Choosing operators to bound an ionization energy: 4 electrons in 5 orbitals of Be₄ as a rhombus with sides of 2.10 Å and an angle of 85° at atoms 1 and 3

Be₄, as a rhombus with sides of 2.10 Å and an angle of 85° at atoms 1 and 3. It lies in the yz plane. We keep 4 electrons in 5 localized RHF/6-31G* orbitals, and freeze the other 12. Filled in the mean field: 1 = p(Be1) + py(Be2) − p(Be3) − sp(Be4), 2 = σ(Be2–Be1–Be4). Empty: 3 = sp(Be2) − py(Be4), 4 = p(Be1) + sp(Be2), 5 = outer σ(Be1–Be4). Outer orbitals lie beyond the valence shells.

Let a_p and b_p remove an up and a down electron from orbital p, and E_pq = a_p†a_q + b_p†b_q. Then H = Σ h_pq E_pq + ½ Σ (pq|rs) (E_pq E_rs − δ_qr E_ps) is defined by these rounded integrals, with h_pq = h_qp and (pq|rs) = (qp|rs) = (rs|pq). Any others are set to zero. That can drop small repulsion integrals, apart from their mean field, which we add to h. With that and the rounding, this H is only a model of the active space. Energies are in millihartree.
h11 = −1273, h22 = −1134, h33 = −812, h44 = −772, h55 = −524, h12 = 161, h13 = −48, h14 = −62, h15 = −115, h23 = 32, h24 = 66, h25 = 4, h34 = 7, h35 = −63, h45 = −30
(11|11) = 392, (11|22) = 259, (11|33) = 312, (11|44) = 293, (11|55) = 300, (22|22) = 301, (22|33) = 247, (22|44) = 283, (22|55) = 275, (33|33) = 322, (33|44) = 239, (33|55) = 271, (44|44) = 337, (44|55) = 277, (55|55) = 301
(12|12) = 19, (13|13) = 61, (14|14) = 48, (15|15) = 35, (23|23) = 17, (24|24) = 33, (25|25) = 17, (34|34) = 27, (35|35) = 21, (45|45) = 25
(11|12) = −32, (11|13) = 10, (11|15) = 61, (11|23) = −22, (11|24) = −40, (11|25) = −10, (11|35) = 19, (11|45) = 22, (22|12) = −23, (22|13) = 19, (22|14) = 39, (22|15) = 27, (22|34) = −18, (22|35) = 16, (33|12) = −22, (33|13) = 40, (33|14) = −16, (33|15) = 36, (33|24) = −30, (33|25) = −10, (33|45) = 19, (44|12) = −23, (44|13) = −16, (44|14) = 44, (44|15) = 35, (44|23) = −19, (44|25) = −14, (44|35) = 22, (55|12) = −35, (55|13) = 33, (55|14) = 31, (55|15) = 45, (55|23) = −13, (55|24) = −23, (55|25) = −12, (55|34) = −15, (55|35) = 19, (55|45) = 22
(12|13) = −11, (12|14) = −14, (12|15) = −16, (12|24) = 15, (12|45) = −14, (13|15) = 10, (13|34) = −28, (13|45) = 11, (14|34) = −20, (14|35) = 10, (15|24) = −16, (15|25) = −11, (15|35) = 14, (15|45) = 17, (23|35) = −13, (24|45) = −21

Let E₁ be the lowest energy of this finite-basis H for 4 electrons with total spin 0 (sector 1), and E₂ that for 3 electrons with total spin 1/2 (sector 2), in the same orbitals. To bound E₂ − E₁ we need both energies from both sides. ⟨H⟩ is linear in the moments γ_pq = ⟨E_pq⟩ and Γ(pq|rs) = ⟨E_pq E_rs⟩ − δ_qr γ_ps, the spin-free one- and two-electron reduced density matrices (RDMs). As H is real, we can take the state to be real, with γ_pq = γ_qp and Γ(pq|rs) = Γ(rs|pq) = Γ(qp|sr). Minimizing ⟨H⟩ over all values of the moments that meet a chosen set of necessary conditions is a semidefinite program, and gives a lower bound (the variational 2-RDM method, or bootstrap).

Our operators are the excitations E_pq, the triplet excitations M_pq = √6 b_p†a_q, the singlet pairs S_pq = b_q a_p + b_p a_q, the triplet pairs T_pq = √6 a_q a_p, the hole pairs S† and T†, and c_p = √2 a_p and c†. The square roots only clear fractions. Averaging a state over all directions of its spin leaves γ and Γ unchanged, so we always do so, for trial states too. Then γ and Γ determine the averages of our operators' products. Normal ordering gives
⟨E_pq†E_rs⟩ = δ_pr γ_qs + Γ(qp|rs)
⟨M_pq†M_rs⟩ = 3δ_pr γ_qs − Γ(qp|rs) − 2Γ(qs|rp)
⟨S_pq†S_rs⟩ = Γ(pr|qs) + Γ(ps|qr)
⟨T_pq†T_rs⟩ = Γ(pr|qs) − Γ(ps|qr)
For holes, add 2δ_pq w_rs + 2δ_rs w_pq − δ_ps w_rq − δ_rq w_ps to each Γ(pq|rs), where w = δ − γ.

The N-representability conditions that we impose are:
- Sum rules, two for the number of electrons and one for the total spin: in sector 1, Σ γ_pp = 4, Σ_r Γ(pq|rr) = 3γ_pq and Σ_r Γ(pr|rq) = 0, and in sector 2, Σ γ_pp = 3, Σ_r Γ(pq|rr) = 2γ_pq and Σ Γ(pq|qp) = 0.
- Box bounds: 0 ≤ γ_pp ≤ 2, 0 ≤ Γ(pp|qq) ≤ 4, and any other γ is within ±1 and Γ within ±2.
- ⟨A†A⟩ ≥ 0 for each single operator A above.
- The square O†O has ⟨O†O⟩ ≥ 0 for every real combination O of the operators in a chosen basis, so that their moment matrix ⟨A†B⟩ is positive semidefinite. It has a block for each type of operator, and the constant 1 counts as type E. Complete blocks give the P (S, T), Q (S†, T†) and G (E, M) conditions.

This H is small enough to diagonalize, so we do that first. To make a trial state for each sector, we take the main kets of its exact lowest state, and optimize and round their amplitudes. Each trial state, which we don't normalize, gives an upper bound. In its kets, pq creates the singlet pair a_p†b_q† + a_q†b_p†, pp creates a_p†b_p†, and a lone p creates a_p†.
ψ₁ = 500|11 22⟩ − 38|22 33⟩ − 23|22 44⟩ − 19|11 44⟩ − 10|11 33⟩ − 10|22 55⟩ + 7|15 24⟩ + 6|12 33⟩ − 6|22 35⟩ − 5|11 55⟩ + 4|12 44⟩ + 3|11 23⟩ − 3|12 55⟩ − 2|22 34⟩ + 2|33 44⟩
Its energy is U₁ ≈ −3133.636, and its correlation energy, counted from its first ket, is 10.6. The orbitals hold 1.98, 1.99, 0.01, 0.01 and 0.00 electrons, each rounded separately.

ψ₂ = 200|11 2⟩ + 156|22 1⟩ − 13|33 2⟩ + 9|14 2⟩ − 9|44 2⟩ − 8|23 1⟩ + 7|22 5⟩ + 6|11 4⟩ + 5|15 2⟩ − 5|22 4⟩ − 5|24 1⟩ − 5|55 2⟩ − 4|44 1⟩ + 3|13 2⟩ + 3|15 4⟩ − 3|22 3⟩ − 3|55 1⟩ − 2|35 2⟩ + |24 5⟩
Its energy is U₂ ≈ −2885.327, and its correlation energy, counted from the determinant of its most occupied natural orbitals, is 8.2. The orbitals hold 1.61, 1.37, 0.01, 0.01 and 0.00 electrons. We also solve each sector with complete blocks beforehand, and use those bounds and the exact energies to decide when to stop.

Each sector's gap is its U minus its lower bound, a gain is a rise of that bound, and the window on E₂ − E₁ is the sum of the two gaps. We use one basis for both sectors. We start from 21 operators, and add 16 by a quick search in sector 1 that, after each solve, takes the candidate with the highest estimated gain per operator. That gives this basis:
Block E: 1, E11, E13, E31, E33
Block M: all but M22, M32, M42, M44 and M51
Block S: S11, S13, S33
Block S†: S11†, S13†, S33†
Block T: T13
Block T†: T13†
Block c: c1, c3
Block c†: c1†, c3†
The bounds are then −3379.3 and −3471.

At each step we look for single operators or groups of up to three that would rule out either sector's minimizer, and shortlist them by cheap estimates that use the trial states. We try each candidate by solving both sectors again, and keep the one that narrows the window most per operator. Those that we show or work through are picked afterwards: the winner, the best for each sector alone, and a sample that favours the better ones. We give each with the lowest eigenvalue that its block would have at each sector's minimizer. It can gain only where that is negative. Choices are made before rounding, and ties or very near ties are broken arbitrarily. Gains, losses and computed bounds follow from the rounded gaps, so a very small gain or loss shows as zero. Moments, matrix entries, weights and other diagnostics are each rounded from unrounded values, so they can disagree in the last digits, or show as zero when small. Numbers are computed in floating point unless they are called proved. Proved bounds are rounded outwards, and their differences come from the printed numbers. By the minimizer we mean the optimal moments, taken near their analytic centre if they aren't unique.

The dual solution is a certificate: it writes ⟨H⟩ as the bound plus nonnegative terms, such as weighted squares. A term's slack is its value in ψ, so the slacks add up to the gap and show where the bound, or ψ, falls short. In a tight certificate, an operator's square can therefore have a large weight only if the operator nearly annihilates ψ. A certificate's split into squares isn't unique, so squares that we quote in different places can come from different splits.

Step 1. The gaps are 245.7 and 586. We try 26 candidates, and show 9.
Sector 1. Slack in each block or other part of the certificate, leaving out any that rounds to zero: box bounds 235, M 11.
Sector 1. Terms with most slack, taking at most one from each block: 35(2 + Γ(15|15)) has 69; 33(2 + Γ(24|24)) has 64; 17(2 + Γ(23|23)) has 33.
Sector 2. Slack by part: box bounds 497, single operators 3, M 76, S 10.
Sector 2. Terms with most slack: 35(2 + Γ(12|24)) has 70; 35(2 + Γ(15|15)) has 69; 33(2 + Γ(24|24)) has 65.
The minimizer in sector 2 has Γ(14|44) = −1.70 (0.00 in ψ₂; coefficient 88 in ⟨H⟩, counting every term with this moment), γ44 = 0.20, Γ(11|44) = 0.20, Γ(14|41) = −0.20 and Γ(44|44) = 0.20. For O = M14 − M44,
⟨O†O⟩ = [3γ44 − 2Γ(11|44) − Γ(14|41)] + [3γ44 − 3Γ(44|44)] + 6Γ(14|44) = 0.40 + 0.00 − 10.20 = −9.80, against less than 0.1 in ψ₂.
add | eigenvalue in sector 1 | in sector 2 | gain in sector 1 | in sector 2
E22 | −0.93 | −0.60 | 9.9 | 7
E24, E54 | −0.046 | −2.1 | 2.1 | 68
E44 | −1.2 | −0.91 | 9.9 | 7
E45 | −0.014 | −0.24 | 0.8 | 9
M32 | −3.7 | −4.5 | 32.1 | 35
M44 | −6.3 | −12 | 40.8 | 247
M51 | −4.3 | −5.6 | 94.0 | 99
S22 | −2.5 | −2.6 | 31.5 | 27
T24, T45 | −0.055 | −2.8 | 0.9 | 52
We keep M44, which flips the spin in p(Be1) + sp(Be2). The new certificate in sector 2 has M44 in the square of M44 − 0.55 M34 + 0.52 M25 − 0.44 M14 + …, with weight 21.

Step 2. The gaps are 204.9 and 339. We try 27 candidates, and show 7.
Sector 1. The off-diagonal moments that lower the minimizer's energy most, relative to ψ₁, are Γ(15|15) = −2 (−0.04 in ψ₁; coefficient 35 in ⟨H⟩), Γ(24|24) = −2 (−0.08 in ψ₁; coefficient 33 in ⟨H⟩), Γ(15|24) = 1.13 (0.06 in ψ₁; coefficient −32 in ⟨H⟩) and Γ(23|23) = −2 (−0.04 in ψ₁; coefficient 17 in ⟨H⟩).
Sector 2. Slack by part: box bounds 262, single operators 3, M 70, S 4.
The minimizer in sector 2 has Γ(15|15) = −2 (−0.03 in ψ₂; coefficient 35 in ⟨H⟩), γ11 = 1.07, γ55 = 0.06, Γ(11|55) = 0.05 and Γ(15|51) = −0.05. For O = M15 − 0.8 M51,
⟨O†O⟩ = [3γ55 − 2Γ(11|55) − Γ(15|51)] + 0.64[3γ11 − 2Γ(11|55) − Γ(15|51)] + 4.8Γ(15|15) = 0.13 + 2.02 − 9.60 = −7.45, against 2.9 in ψ₂.
add | eigenvalue 1 | eigenvalue 2 | gain 1 | gain 2
E24 | −0.0017 | −0.30 | 0.1 | 9
M22 | 0 | −6.4 | 0.0 | 108
M42 | −4.3 | −4.8 | 89.6 | 92
M51 | −4.3 | −5.5 | 93.8 | 95
S14 | −0.0051 | −0.091 | 0.2 | 2
S22 | −2.5 | −2.6 | 33.0 | 30
S12†, S22†, S44† | −4.0 | −4.0 | 95.9 | 115
We keep M51.

Step 3. The gaps are 111.1 and 243.9. We try 27 candidates, and show 9.
Sector 1. Slack by part: box bounds 97, single operators 1, M 13.
The minimizer in sector 2 has Γ(24|24) = −2 (−0.02 in ψ₂; coefficient 33 in ⟨H⟩), γ22 = 1.65, γ44 = 0.11, Γ(22|44) = 0 and Γ(24|42) = 0. For O = M24 − 0.7 M42,
⟨O†O⟩ = [3γ44 − 2Γ(22|44) − Γ(24|42)] + 0.49[3γ22 − 2Γ(22|44) − Γ(24|42)] + 4.2Γ(24|24) = 0.33 + 2.43 − 8.40 = −5.64, against 1.9 in ψ₂.
add | eigenvalue 1 | eigenvalue 2 | gain 1 | gain 2
E24 | −0.0040 | −0.28 | 0.0 | 9.3
E52 | −0.010 | −0.00051 | 0.1 | 0.0
M22 | 0 | −6.4 | 0.0 | 108.9
M42 | −3.7 | −4.2 | 64.8 | 64.9
S44 | −0.047 | −0.20 | 1.6 | 4.4
S45 | −0.0090 | −0.15 | 0.2 | 4.0
S22† | −2.5 | −2.1 | 31.5 | 20.9
S22†, S44† | −4.0 | −3.7 | 94.8 | 68.9
T23† | 0.028 | −1.5 | 0.0 | 36.1
We keep M42, which moves an electron from σ(Be2–Be1–Be4) to p(Be1) + sp(Be2) and flips its spin.

Step 4. The gaps are 46.3 and 179.0. We try 30 candidates, and show 10.
The minimizer in sector 2 has Γ(12|22) = −1.82 (−0.48 in ψ₂; coefficient −46 in ⟨H⟩) and Γ(22|24) = −0.77 (−0.05 in ψ₂; coefficient 0 in ⟨H⟩). For A = S12†, B = S22† and C = S24†,
⟨A†A⟩ = 2 − γ11 − γ22 + Γ(11|22) + Γ(12|21) = 0.02
⟨A†B⟩ = −2γ12 + 2Γ(12|22) = −1.65, ⟨B†B⟩ = 4 − 4γ22 + 2Γ(22|22) = 0.67
⟨A†C⟩ = −γ14 + Γ(12|24) + Γ(14|22) = −0.33, ⟨B†C⟩ = −2γ24 + 2Γ(22|24) = −1.31, ⟨C†C⟩ = 2 − γ22 − γ44 + Γ(22|44) + Γ(24|42) = 0.22
So O = A + B + 0.8C has ⟨O†O⟩ = −5.1, against 0.33 in ψ₂.
add | eigenvalue 1 | eigenvalue 2 | gain 1 | gain 2
E21, E22 | −0.000029 | −1.7 | 0.0 | 61.2
E23, E32 | −1.2 | −1.5 | 30.1 | 34.6
E45 | −0.0037 | −0.11 | 0.1 | 3.4
M22 | 0 | −7.2 | 0.0 | 114.8
S22 | −2.5 | −2.6 | 33.0 | 31.1
S24 | −0.0055 | −0.18 | 0.1 | 3.4
S12†, S22†, S24† | −2.5 | −3.3 | 31.5 | 98.0
S22† | −2.5 | −2.1 | 31.5 | 21.0
S23† | 0.0087 | −0.43 | 0.0 | 13.6
T24 | −0.019 | −0.00038 | 0.1 | 0.0
We keep M22, which flips the spin in σ(Be2–Be1–Be4). The operator M22 − 1.3 M12 puts an electron into the combination of orbitals φ2 − 1.3φ1 (where φ_p is orbital p), which already holds 1.98 electrons. So its square averages to only 0.10 in ψ₂, against 1.9 for M22 alone. The new certificate in sector 2 has M22 in the square of M12 − 0.7 M22 + 0.49 M55 + 0.24 M11 + …, with weight 26, and its cross terms with M22 supply 18 of the coefficient 19 of Γ(12|21) in ⟨H⟩.

Step 5. The gaps are 46.3 and 64.2. We try 27 candidates, and show 6.
The minimizer in sector 2 has Γ(23|23) = −2 (0.00 in ψ₂; coefficient 17 in ⟨H⟩), Γ(22|22) = 0.64 and Γ(33|33) = 0.06. For O = S33 + 0.9 S22,
⟨O†O⟩ = 2Γ(33|33) + 1.62Γ(22|22) + 3.6Γ(23|23) = 0.12 + 1.04 − 7.20 = −6.04, against 1.2 in ψ₂.
add | eigenvalue 1 | eigenvalue 2 | gain 1 | gain 2
E45 | −0.0037 | −0.034 | 0.1 | 0.9
M32 | −3.7 | −4.5 | 30.7 | 34.3
S14 | −0.0075 | −0.12 | 0.3 | 4.7
S15 | −0.0054 | −0.024 | 0.2 | 0.3
S22 | −2.5 | −3.4 | 33.0 | 32.5
S24 | −0.0055 | −0.092 | 0.1 | 2.0
We keep S22, which takes a singlet pair from σ(Be2–Be1–Be4).

Step 6. The gaps are 13.27 and 31.7. We try 28 candidates, and show 8.
Sector 1. Terms with most slack: the square of M14 − 0.91 M25 + 0.88 M15 − 0.55 M44 + … with weight 29 has 4.6.
Sector 1. Off the diagonal, the energy is lowered most by Γ(15|24) = 0.32 (0.06 in ψ₁; coefficient −32 in ⟨H⟩), Γ(24|24) = −0.21 (−0.08 in ψ₁; coefficient 33 in ⟨H⟩) and Γ(14|14) = −0.18 (−0.09 in ψ₁; coefficient 48 in ⟨H⟩).
The minimizer in sector 2 has Γ(14|14) = −0.21 (−0.06 in ψ₂; coefficient 48 in ⟨H⟩), Γ(13|13) = −0.26 (−0.08 in ψ₂; coefficient 61 in ⟨H⟩), Γ(34|34) = −0.04 (0.00 in ψ₂; coefficient 27 in ⟨H⟩), Γ(11|11) = 1.06, Γ(33|33) = 0.08 and Γ(44|44) = 0.00. For O = S44 + 0.7 S33 + 0.3 S11,
⟨O†O⟩ = 2Γ(44|44) + 0.98Γ(33|33) + 0.18Γ(11|11) + 2.8Γ(34|34) + 1.2Γ(14|14) + 0.84Γ(13|13) = 0.00 + 0.08 + 0.19 − 0.11 − 0.25 − 0.22 = −0.31, against 0.11 in ψ₂.
add | eigenvalue 1 | eigenvalue 2 | gain 1 | gain 2
E12, E21, E22 | −0.0038 | −0.16 | 0.03 | 4.2
E42 | −0.019 | 0.020 | 0.03 | 0.0
S12 | −0.0016 | −0.52 | 0.01 | 5.1
S14 | −0.0085 | −0.11 | 0.31 | 4.3
S44 | −0.092 | −0.31 | 3.16 | 10.3
S55 | −0.053 | −0.14 | 0.75 | 2.5
S22† | 0.0039 | −0.15 | 0.00 | 1.9
T23 | −0.0018 | −0.25 | 0.00 | 7.1
We keep S44, which takes a singlet pair from p(Be1) + sp(Be2). Since S44 takes an electron from the nearly empty p(Be1) + sp(Be2), it nearly annihilates ψ₂, and its square averages to only 0.0059 there. The new certificate in sector 2 has S44 in the square of S44 + 0.54 S33 − 0.5 S13 + 0.21 S11 + …, with weight 41, and its cross terms with S44 supply 35 of the coefficient 48 of Γ(14|14) in ⟨H⟩.

Step 7. The gaps are 10.11 and 21.44. We try 29 candidates, and show 9.
Sector 1. Slack by part: box bounds 0.2, single operators 0.6, M 8.5, S 0.8.
The minimizer in sector 2 has Γ(13|13) = −0.20 (−0.08 in ψ₂; coefficient 61 in ⟨H⟩), Γ(15|15) = −0.10 (−0.03 in ψ₂; coefficient 35 in ⟨H⟩), Γ(35|35) = −0.013 (0.002 in ψ₂; coefficient 21 in ⟨H⟩), Γ(11|11) = 1.14, Γ(33|33) = 0.05 and Γ(55|55) = 0. For O = S55 + 0.7 S33 + 0.2 S11,
⟨O†O⟩ = 2Γ(55|55) + 0.98Γ(33|33) + 0.08Γ(11|11) + 2.8Γ(35|35) + 0.8Γ(15|15) + 0.56Γ(13|13) = 0.000 + 0.049 + 0.091 − 0.036 − 0.080 − 0.112 = −0.088, against 0.042 in ψ₂.
add | eigenvalue 1 | eigenvalue 2 | gain 1 | gain 2
E15, E24, E42 | −0.068 | −0.088 | 3.49 | 3.94
E15, E42 | −0.048 | −0.043 | 2.85 | 1.68
E32 | −0.0026 | −0.018 | 0.05 | 0.10
S12 | −0.015 | −0.41 | 0.40 | 5.09
S14 | −0.00050 | −0.035 | 0.01 | 1.96
S15 | −0.0040 | −0.020 | 0.11 | 0.32
S34 | −0.0054 | −0.027 | 0.05 | 0.60
S55 | −0.055 | −0.10 | 1.23 | 2.16
T15, T24 | −0.038 | −0.047 | 1.75 | 0.20
We keep S12.

Step 8. The gaps are 9.71 and 16.35. We try 29 candidates, and show 10.
Sector 1. Off the diagonal, the energy is lowered most by Γ(15|24) = 0.34 (0.06 in ψ₁; coefficient −32 in ⟨H⟩), Γ(24|24) = −0.16 (−0.08 in ψ₁; coefficient 33 in ⟨H⟩), Γ(15|15) = −0.11 (−0.04 in ψ₁; coefficient 35 in ⟨H⟩) and Γ(11|23) = 0.07 (0.02 in ψ₁; coefficient −44 in ⟨H⟩).
The minimizer in sector 2 has Γ(22|24) = −0.145 (−0.05 in ψ₂; coefficient 0 in ⟨H⟩), Γ(11|22) = 1.99, Γ(12|21) = −0.91, Γ(12|22) = −0.43, Γ(12|24) = 0.02, Γ(14|22) = −0.02, Γ(22|22) = 0.68, Γ(22|44) = 0 and Γ(24|42) = 0. For O = S24 + 0.3 S22 + 0.2 S12,
⟨O†O⟩ = [Γ(22|44) + Γ(24|42)] + 0.18Γ(22|22) + 0.04[Γ(11|22) + Γ(12|21)] + 1.2Γ(22|24) + 0.4[Γ(12|24) + Γ(14|22)] + 0.24Γ(12|22) = 0.000 + 0.122 + 0.043 − 0.174 + 0.000 − 0.103 = −0.112, against 0.030 in ψ₂.
add | eigenvalue 1 | eigenvalue 2 | gain 1 | gain 2
E14 | 0.0013 | −0.030 | 0.00 | 1.27
E15, E24, E42 | −0.069 | −0.074 | 3.37 | 3.75
E15, E42 | −0.050 | −0.043 | 2.88 | 1.38
E25 | −0.0046 | 0.0030 | 0.01 | 0.00
S14 | −0.00092 | −0.076 | 0.02 | 4.34
S24 | −0.0058 | −0.12 | 0.04 | 3.72
S35 | −0.0059 | −0.025 | 0.05 | 0.17
T14, T23, T34 | −0.0049 | −0.20 | 0.01 | 3.24
T15, T24 | −0.040 | −0.069 | 1.61 | 0.38
T23, T24, T34 | −0.013 | −0.20 | 0.13 | 3.21
We keep S14. Since S14 takes an electron from the nearly empty p(Be1) + sp(Be2), it nearly annihilates ψ₂, and its square averages to only 0.0090 there. The new certificate in sector 2 has S14 in the square of S14 + 0.34 S44 + 0.16 S13 − 0.03 S33 + …, with weight 108, and its cross terms with S14 supply −15 of the coefficient −56 of Γ(13|43) in ⟨H⟩.

Step 9. The gaps are 9.69 and 12.01. We try 27 candidates, and show 6.
The minimizer in sector 1 has Γ(35|35) = −0.011 (0.003 in ψ₁; coefficient 21 in ⟨H⟩), Γ(15|15) = −0.11 (−0.04 in ψ₁; coefficient 35 in ⟨H⟩), Γ(11|11) = 1.97, Γ(13|13) = −0.18, Γ(33|33) = 0.018 and Γ(55|55) = 0.011. For O = S33 + 0.9 S55 + 0.1 S11,
⟨O†O⟩ = 2Γ(33|33) + 1.62Γ(55|55) + 0.02Γ(11|11) + 3.6Γ(35|35) + 0.4Γ(13|13) + 0.36Γ(15|15) = 0.036 + 0.018 + 0.039 − 0.040 − 0.072 − 0.040 = −0.059, against 0.0038 in ψ₁.
add | eigenvalue 1 | eigenvalue 2 | gain 1 | gain 2
E15, E42 | −0.049 | −0.027 | 2.91 | 0.99
E15, E42, E51 | −0.055 | −0.033 | 3.84 | 1.68
E22, E24, E51 | −0.041 | −0.044 | 1.67 | 0.99
S25 | −0.012 | −0.038 | 0.73 | 0.70
S45 | −0.0030 | −0.018 | 0.04 | 0.20
S55 | −0.051 | −0.077 | 1.08 | 1.51
We keep S55, which takes a singlet pair from outer σ(Be1–Be4).

Step 10. The gaps are 8.61 and 10.50. We try 29 candidates, and show 8.
Sector 1. Terms with most slack: the square of M15 − 0.9 M25 − 0.3 M44 + 0.26 M14 + … with weight 42 has 2.8.
Sector 2. Slack by part: box bounds 0.1, single operators 0.7, M 8.7, S 0.4, S† 0.5, T 0.1.
Sector 2. Terms with most slack: the square of M14 + 0.44 M12 + 0.43 M15 + 0.42 M44 + … with weight 47 has 3.0.
Sector 2. Off the diagonal, the energy is lowered most by Γ(15|24) = 0.19 (0.02 in ψ₂; coefficient −32 in ⟨H⟩), γ15 = 0.069 (0.046 in ψ₂; coefficient −230 in ⟨H⟩), γ23 = −0.12 (−0.05 in ψ₂; coefficient 64 in ⟨H⟩) and Γ(14|22) = −0.01 (0.04 in ψ₂; coefficient 78 in ⟨H⟩).
The minimizer in sector 2 has Γ(13|32) = 0.05 (0.00 in ψ₂; coefficient 0 in ⟨H⟩), Γ(12|33) = −0.05 (0.00 in ψ₂; coefficient −44 in ⟨H⟩), Γ(11|33) = 0.00, Γ(13|31) = 0.00, Γ(22|33) = 0.01 and Γ(23|32) = 0.01. For O = T13 + T23,
⟨O†O⟩ = [Γ(11|33) − Γ(13|31)] + [Γ(22|33) − Γ(23|32)] + 2[Γ(12|33) − Γ(13|32)] = 0.000 + 0.000 − 0.200 = −0.200, against 0.010 in ψ₂.
add | eigenvalue 1 | eigenvalue 2 | gain 1 | gain 2
E15, E42 | −0.052 | −0.029 | 3.78 | 1.39
E24 | −0.0011 | −0.014 | 0.00 | 0.18
E24, E54 | −0.0011 | −0.022 | 0.02 | 0.41
S24 | −0.0065 | −0.047 | 0.12 | 0.97
S25 | −0.010 | −0.043 | 0.67 | 0.82
S14† | 0.0070 | −0.012 | 0.00 | 0.28
S44† | 0.0015 | −0.0082 | 0.00 | 0.25
T23 | −0.0041 | −0.093 | 0.03 | 1.14
We keep E15 and E42. To see why E15 and E42 go together, note that E15|15 24⟩ = 2 E42|11 22⟩. These kets have amplitudes 7 and 500 in ψ₁, so they cancel in E15 − 0.028 E42. Its square averages to 0.0012 in ψ₁, against 0.0027 for E15 alone. The new certificate in sector 1 has E42 in the square of E15 − 0.06 E42 + 0.05 E11 − 0.1 + …, with weight 224, and its cross terms with E42 supply −28 of the coefficient −32 of Γ(15|24) in ⟨H⟩.

Step 11. The gaps are 4.83 and 9.11. We try 30 candidates, and show 8.
Sector 1. Terms with most slack: the square of M55 + 0.86 M11 + 0.56 M12 − 0.5 M21 + … with weight 41 has 1.2; the square of E15 − 0.06 E42 + 0.05 E11 − 0.1 + … with weight 224 has 0.8; the square of S55 + 0.89 S44 + 0.62 S33 + 0.14 S11 + … with weight 54 has 0.7.
Sector 1. Off the diagonal, the energy is lowered most by Γ(15|24) = 0.13 (0.06 in ψ₁; coefficient −32 in ⟨H⟩), Γ(24|24) = −0.14 (−0.08 in ψ₁; coefficient 33 in ⟨H⟩), Γ(13|13) = −0.183 (−0.151 in ψ₁; coefficient 61 in ⟨H⟩) and Γ(15|15) = −0.08 (−0.04 in ψ₁; coefficient 35 in ⟨H⟩).
The minimizer in sector 2 has Γ(22|24) = −0.099 (−0.05 in ψ₂; coefficient 0 in ⟨H⟩), Γ(14|22) = −0.014 (0.04 in ψ₂; coefficient 78 in ⟨H⟩), Γ(11|22) = 1.98, Γ(12|21) = −0.94, Γ(12|22) = −0.45, Γ(12|24) = 0.040, Γ(22|22) = 0.73, Γ(22|44) = 0 and Γ(24|42) = 0. For O = S24 + 0.2 S12 + 0.2 S22,
⟨O†O⟩ = [Γ(22|44) + Γ(24|42)] + 0.04[Γ(11|22) + Γ(12|21)] + 0.08Γ(22|22) + 0.4[Γ(12|24) + Γ(14|22)] + 0.8Γ(22|24) + 0.16Γ(12|22) = 0.000 + 0.042 + 0.058 + 0.010 − 0.079 − 0.072 = −0.041, against 0.011 in ψ₂.
add | eigenvalue 1 | eigenvalue 2 | gain 1 | gain 2
E22 | −0.0025 | −0.0064 | 0.12 | 0.39
E23 | −0.00076 | −0.031 | 0.01 | 0.85
E24 | −0.010 | −0.024 | 0.49 | 0.45
E24, E51 | −0.020 | −0.030 | 1.23 | 0.99
S15 | −0.0034 | −0.023 | 0.11 | 0.49
S24 | −0.0081 | −0.052 | 0.12 | 1.09
S22†, S24† | −0.0029 | −0.056 | 0.02 | 0.56
T24, T45 | −0.0047 | −0.046 | 0.03 | 0.54
We keep S24, which takes a singlet pair from σ(Be2–Be1–Be4) and p(Be1) + sp(Be2). The new certificate in sector 2 has S24 in the square of S24 − 0.35 S14 + 0.3 S12 + 0.28 S44 + …, with weight 39, and its cross terms with S24 supply 23 of the coefficient 78 of Γ(14|22) in ⟨H⟩.

Step 12. The gaps are 4.71 and 8.02. We try 28 candidates, and show 7.
The minimizer in sector 2 has γ11 = 1.57 (1.61 in ψ₂) and Γ(12|25) = −0.005 (−0.031 in ψ₂; coefficient 0 in ⟨H⟩). For A = E21, B = E22, C = E25 and D = E11,
⟨A†A⟩ = γ11 + Γ(12|21) = 0.613
⟨A†B⟩ = γ12 + Γ(12|22) = −0.964, ⟨B†B⟩ = γ22 + Γ(22|22) = 2.116
⟨A†C⟩ = γ15 + Γ(12|25) = 0.050, ⟨B†C⟩ = γ25 + Γ(22|25) = −0.024, ⟨C†C⟩ = γ55 + Γ(25|52) = 0.010
⟨A†D⟩ = Γ(11|12) = −0.476, ⟨B†D⟩ = Γ(11|22) = 1.984, ⟨C†D⟩ = Γ(11|25) = −0.009, ⟨D†D⟩ = γ11 + Γ(11|11) = 2.72
So O = A + 0.8B − 0.8C − 0.4D has ⟨O†O⟩ = −0.078, against 0.010 in ψ₂.
add | eigenvalue 1 | eigenvalue 2 | gain 1 | gain 2
E21, E22, E25 | −0.0067 | −0.045 | 0.30 | 1.37
E24 | −0.010 | −0.0092 | 0.47 | 0.05
E45 | −0.0046 | −0.0027 | 0.21 | 0.03
E54 | −0.0028 | −0.0025 | 0.13 | 0.13
M32 | −0.0066 | −0.069 | 0.10 | 1.18
S23 | −0.0028 | −0.033 | 0.07 | 0.66
S34 | −0.0061 | −0.17 | 0.12 | 0.54
We keep M32, which moves an electron from σ(Be2–Be1–Be4) to sp(Be2) − py(Be4) and flips its spin.

Step 13. The gaps are 4.61 and 6.84. We try 27 candidates, and show 9.
Sector 2. Terms with most slack: the square of M15 + 0.61 M12 + 0.55 M14 − 0.53 M25 + … with weight 26 has 1.2; the square of E15 + 0.08 E33 − 0.07 E42 − 0.09 + … with weight 144 has 0.7.
The minimizer in sector 1 has Γ(15|24) = 0.12 (0.06 in ψ₁; coefficient −32 in ⟨H⟩) and Γ(15|15) = −0.08 (−0.04 in ψ₁; coefficient 35 in ⟨H⟩). For A = E15, B = E42 and C = E51,
⟨A†A⟩ = γ55 + Γ(15|51) = 0.0085
⟨A†B⟩ = Γ(15|24) = 0.125, ⟨B†B⟩ = γ22 + Γ(24|42) = 1.98
⟨A†C⟩ = Γ(15|15) = −0.077, ⟨B†C⟩ = Γ(15|42) = 0.00, ⟨C†C⟩ = γ11 + Γ(15|51) = 1.98
So O = A − 0.06B + 0.04C has ⟨O†O⟩ = −0.0024, against 0.0032 in ψ₁.
add | eigenvalue 1 | eigenvalue 2 | gain 1 | gain 2
E12, E22 | −0.0036 | −0.027 | 0.16 | 0.97
E24, E51 | −0.019 | −0.013 | 1.16 | 0.47
E45 | −0.0047 | −0.0039 | 0.21 | 0.01
E51 | −0.0034 | −0.0035 | 0.47 | 0.41
S15 | −0.0035 | −0.025 | 0.14 | 0.44
S34 | −0.0044 | −0.082 | 0.14 | 0.45
S35 | −0.0061 | −0.022 | 0.08 | 0.15
S22†, S44†, S55† | −0.031 | −0.029 | 1.21 | 0.64
S55† | −0.0055 | −0.0046 | 0.10 | 0.13
We keep E51. The new certificate in sector 1 has E51 in the square of E15 − 0.06 E42 + 0.03 E51 − 0.07 + …, with weight 243, and its cross terms with E51 supply 12 of the coefficient 35 of Γ(15|15) in ⟨H⟩.

Step 14. The gaps are 4.14 and 6.43. We try 31 candidates, and show 9.
The minimizer in sector 1 has Γ(15|24) = 0.12 (0.06 in ψ₁; coefficient −32 in ⟨H⟩) and Γ(24|24) = −0.13 (−0.08 in ψ₁; coefficient 33 in ⟨H⟩). For A = E24, B = E15, C = E42 and D = E51,
⟨A†A⟩ = γ44 + Γ(24|42) = 0.014
⟨A†B⟩ = Γ(15|42) = 0.003, ⟨B†B⟩ = γ55 + Γ(15|51) = 0.009
⟨A†C⟩ = Γ(24|24) = −0.132, ⟨B†C⟩ = Γ(15|24) = 0.12, ⟨C†C⟩ = γ22 + Γ(24|42) = 1.98
⟨A†D⟩ = Γ(15|24) = 0.119, ⟨B†D⟩ = Γ(15|15) = −0.05, ⟨C†D⟩ = Γ(15|42) = 0.00, ⟨D†D⟩ = γ11 + Γ(15|51) = 1.98
So O = A − 0.9B + 0.1C − 0.1D has ⟨O†O⟩ = −0.025, against 0.0090 in ψ₁.
add | eigenvalue 1 | eigenvalue 2 | gain 1 | gain 2
E12, E21, E22 | −0.0042 | −0.046 | 0.27 | 1.46
E14 | −0.0021 | −0.0079 | 0.11 | 0.06
E21, E22 | −0.0035 | −0.029 | 0.21 | 0.94
E24 | −0.015 | −0.010 | 0.69 | 0.06
E52 | −0.0013 | −0.00076 | 0.21 | 0.11
S34 | −0.0042 | −0.083 | 0.12 | 0.42
S22†, S44†, S55† | −0.029 | −0.035 | 1.15 | 0.65
S44† | −0.011 | −0.0085 | 0.39 | 0.27
T23 | −0.0036 | −0.035 | 0.05 | 0.33
We keep E24, which moves an electron from p(Be1) + sp(Be2) to σ(Be2–Be1–Be4). The new certificate in sector 1 has E24 in the square of E15 − 0.39 E24 − 0.07 E42 − 0.35 + …, with weight 123, and its cross terms with E24 supply 6.8 of the coefficient 33 of Γ(24|24) in ⟨H⟩.

Step 15. The gaps are 3.45 and 6.37. We try 30 candidates, and show 10.
The minimizer in sector 1 has Γ(13|52) = −0.004 (0.000 in ψ₁; coefficient 0 in ⟨H⟩) and Γ(13|13) = −0.179 (−0.151 in ψ₁; coefficient 61 in ⟨H⟩). For A = E13, B = E25 and C = E31,
⟨A†A⟩ = γ33 + Γ(13|31) = 0.0180
⟨A†B⟩ = Γ(13|52) = −0.0037, ⟨B†B⟩ = γ55 + Γ(25|52) = 0.006
⟨A†C⟩ = Γ(13|13) = −0.179, ⟨B†C⟩ = Γ(13|25) = −0.035, ⟨C†C⟩ = γ11 + Γ(13|31) = 1.98
So O = A + 0.8B + 0.1C has ⟨O†O⟩ = −0.0057, against 0.0021 in ψ₁.
add | eigenvalue 1 | eigenvalue 2 | gain 1 | gain 2
E12 | −0.0020 | −0.017 | 0.05 | 0.67
E12, E22 | −0.0035 | −0.031 | 0.22 | 1.14
E25 | −0.0059 | −0.011 | 0.10 | 0.33
E44 | −0.00045 | −0.0085 | 0.07 | 0.16
S34 | −0.0044 | −0.087 | 0.11 | 0.50
S22†, S35†, S44† | −0.025 | −0.034 | 0.90 | 0.61
S22†, S44† | −0.022 | −0.033 | 0.75 | 0.55
S22†, S44†, S55† | −0.027 | −0.033 | 1.05 | 0.64
S44† | −0.010 | −0.0085 | 0.31 | 0.26
T14, T24, T45 | −0.0064 | −0.075 | 0.05 | 1.05
We keep E12.

Step 16. The gaps are 3.40 and 5.70. We try 27 candidates, and show 8.
Sector 1. Terms with most slack: the square of M44 − 0.63 M12 + 0.55 M21 + 0.5 M22 + … with weight 34 has 1.0; the square of S44 + 0.94 S55 + 0.85 S33 + 0.4 S13 + … with weight 38 has 0.5.
Sector 2. Slack by part: single operators 0.4, E 1.0, M 3.3, S 0.5, S† 0.5.
The minimizer in sector 2 has Γ(33|45) = −0.015 (0.000 in ψ₂; coefficient 38 in ⟨H⟩), Γ(45|54) = −0.009 (0.000 in ψ₂; coefficient 25 in ⟨H⟩), γ33 = 0.014, γ55 = 0.009 and Γ(33|33) = 0.009. For O = E45 + 0.5 E33,
⟨O†O⟩ = [γ55 + Γ(45|54)] + 0.25[γ33 + Γ(33|33)] + Γ(33|45) = 0.0000 + 0.0058 − 0.0150 = −0.0092, against 0.0062 in ψ₂.
add | eigenvalue 1 | eigenvalue 2 | gain 1 | gain 2
E21 | −0.00040 | −0.0039 | 0.05 | 0.39
E22 | −0.0026 | −0.015 | 0.17 | 0.47
E23 | −0.0022 | −0.0035 | 0.10 | 0.05
E44 | −0.00091 | −0.012 | 0.12 | 0.50
E45 | −0.0039 | −0.015 | 0.15 | 0.45
E52 | −0.0020 | −0.0014 | 0.12 | 0.13
S15 | −0.0050 | −0.011 | 0.24 | 0.18
S22†, S44† | −0.023 | −0.016 | 0.70 | 0.27
We keep E22, which counts the electrons in σ(Be2–Be1–Be4). Note that E22|11 2⟩ = 0.5 E11|11 2⟩. So this ket of ψ₂ is annihilated by E22 − 0.5 E11. Its square averages to 0.85 in ψ₂, against 2.1 for E22 alone. The new certificate in sector 2 has E22 in the square of E15 + 0.92 E12 + 0.51 E11 − 0.44 E22 + …, with weight 29, and its cross terms with E22 supply −23 of the coefficient −46 of Γ(12|22) in ⟨H⟩.

Step 17. The gaps are 3.23 and 5.23. We try 27 candidates, and show 8.
Sector 1. Slack by part: single operators 0.09, E 0.69, M 1.92, S 0.53.
Sector 2. Off the diagonal, the energy is lowered most by Γ(14|22) = 0.018 (0.043 in ψ₂; coefficient 78 in ⟨H⟩), Γ(15|24) = 0.07 (0.02 in ψ₂; coefficient −32 in ⟨H⟩), Γ(14|14) = −0.085 (−0.055 in ψ₂; coefficient 48 in ⟨H⟩) and Γ(13|13) = −0.101 (−0.080 in ψ₂; coefficient 61 in ⟨H⟩).
The minimizer in sector 2 has Γ(11|11) = 1.19 (1.23 in ψ₂). For A = S11†, B = S33† and C = S44†,
⟨A†A⟩ = 4 − 4γ11 + 2Γ(11|11) = 0.0121
⟨A†B⟩ = 2Γ(13|13) = −0.201, ⟨B†B⟩ = 4 − 4γ33 + 2Γ(33|33) = 3.96
⟨A†C⟩ = 2Γ(14|14) = −0.171, ⟨B†C⟩ = 2Γ(34|34) = 0.01, ⟨C†C⟩ = 4 − 4γ44 + 2Γ(44|44) = 3.95
So O = A + 0.05B + 0.04C has ⟨O†O⟩ = −0.0054, against 0.014 in ψ₂.
add | eigenvalue 1 | eigenvalue 2 | gain 1 | gain 2
E21 | −0.0017 | −0.012 | 0.10 | 0.52
E23 | −0.0020 | −0.0070 | 0.08 | 0.10
E52 | −0.0022 | −0.0011 | 0.13 | 0.16
E55 | −0.0011 | −0.0018 | 0.03 | 0.06
S22†, S44† | −0.022 | −0.015 | 0.60 | 0.19
S24† | 0.0024 | −0.0073 | 0.00 | 0.15
S44† | −0.0078 | −0.0072 | 0.17 | 0.17
T25 | −0.000064 | −0.013 | 0.00 | 0.08
We keep E21. The new certificate in sector 2 has E21 in the square of E15 + 0.62 E11 + 0.53 E12 − 0.42 E21 + …, with weight 47, and its cross terms with E21 supply −25 of the coefficient −64 of Γ(11|12) in ⟨H⟩.

Step 18. The gaps are 3.13 and 4.71. We try 28 candidates, and show 8.
Sector 1. Off the diagonal, the energy is lowered most by Γ(13|13) = −0.174 (−0.151 in ψ₁; coefficient 61 in ⟨H⟩), Γ(24|24) = −0.11 (−0.08 in ψ₁; coefficient 33 in ⟨H⟩) and γ12 = −0.0066 (−0.0032 in ψ₁; coefficient 322 in ⟨H⟩).
The minimizer in sector 1 has Γ(12|45) = 0.008 (0.002 in ψ₁; coefficient −28 in ⟨H⟩) and Γ(12|54) = 0.009 (0.002 in ψ₁; coefficient −28 in ⟨H⟩). For A = E45, B = E21 and C = E12,
⟨A†A⟩ = γ55 + Γ(45|54) = 0.0029
⟨A†B⟩ = Γ(12|45) = 0.0075, ⟨B†B⟩ = γ11 + Γ(12|21) = 0.012
⟨A†C⟩ = Γ(12|54) = 0.0087, ⟨B†C⟩ = Γ(12|12) = 0.000, ⟨C†C⟩ = γ22 + Γ(12|21) = 0.018
So O = A − 0.5B − 0.4C has ⟨O†O⟩ = −0.0057, against 0.0060 in ψ₁.
add | eigenvalue 1 | eigenvalue 2 | gain 1 | gain 2
E25 | −0.010 | −0.016 | 0.16 | 0.31
E41 | −0.00026 | −0.0039 | 0.01 | 0.11
E45 | −0.0087 | −0.012 | 0.29 | 0.24
E54 | −0.0068 | −0.013 | 0.17 | 0.27
S23 | −0.00077 | −0.015 | 0.01 | 0.38
S45 | −0.0057 | −0.0086 | 0.10 | 0.26
S22†, S35†, S44† | −0.025 | −0.036 | 0.71 | 0.41
S22†, S44†, S55† | −0.027 | −0.038 | 0.87 | 0.44
We keep E45, which moves an electron from outer σ(Be1–Be4) to p(Be1) + sp(Be2).

With 19 operators added, the gaps are 2.836 and 4.47. We stop here to keep the program small. Complete blocks would leave 0.521 and 0.990.

The sum-of-squares certificate for the conditions that we chose, rounded to rational numbers and verified in exact arithmetic, proves E₁ ≥ −3136.473. These are some of its main squares:
weight | operator | slack
208 | E15 − 0.23 E24 − 0.09 E21 + 0.07 E11 + … | 0.26
67 | M14 + 0.22 M34 − 0.16 M24 + 0.15 M43 + … | 0.07
59 | M13 + 0.29 M34 + 0.26 M43 − 0.23 M23 + … | 0.11
52 | S44 + 0.84 S33 + 0.12 S11 + 0.08 S22 + … | 0.17
Note that S33|22 33⟩ = S11|11 22⟩. These kets have amplitudes −38 and 500 in ψ₁, so they cancel in S33 + 0.076 S11. Its square averages to 0.0027 in ψ₁, against 0.026 for S33 alone.

The sum-of-squares certificate for the conditions that we chose, rounded to rational numbers and verified in exact arithmetic, proves E₂ ≥ −2889.80. These are some of its main squares:
weight | operator | slack
80 | M14 − 0.38 M24 + 0.19 M34 + 0.15 M43 + … | 0.34
53 | S33 + 0.38 S44 + 0.14 S11 + 0.09 S12 + … | 0.09
38 | M55 + 0.42 M12 − 0.31 M22 − 0.16 M24 + … | 0.33
21 | E11 + 0.89 E12 − 0.79 E24 − 0.7 + … | 0.35
Note that S33|33 2⟩ = S11|11 2⟩. These kets have amplitudes −13 and 200 in ψ₂, so they cancel in S33 + 0.065 S11. Its square averages to 0.00001 in ψ₂, against 0.010 for S33 alone.

With the trial states, we have proved −3136.48 ≤ E₁ ≤ −3133.63 and −2889.80 ≤ E₂ ≤ −2885.32, and so 243.83 ≤ E₂ − E₁ ≤ 251.16. In particular, sector 1 is the lower. This holds for this rounded H, and is not a bound for the real molecule. Our earlier diagonalization gave E₂ − E₁ ≈ 248.25.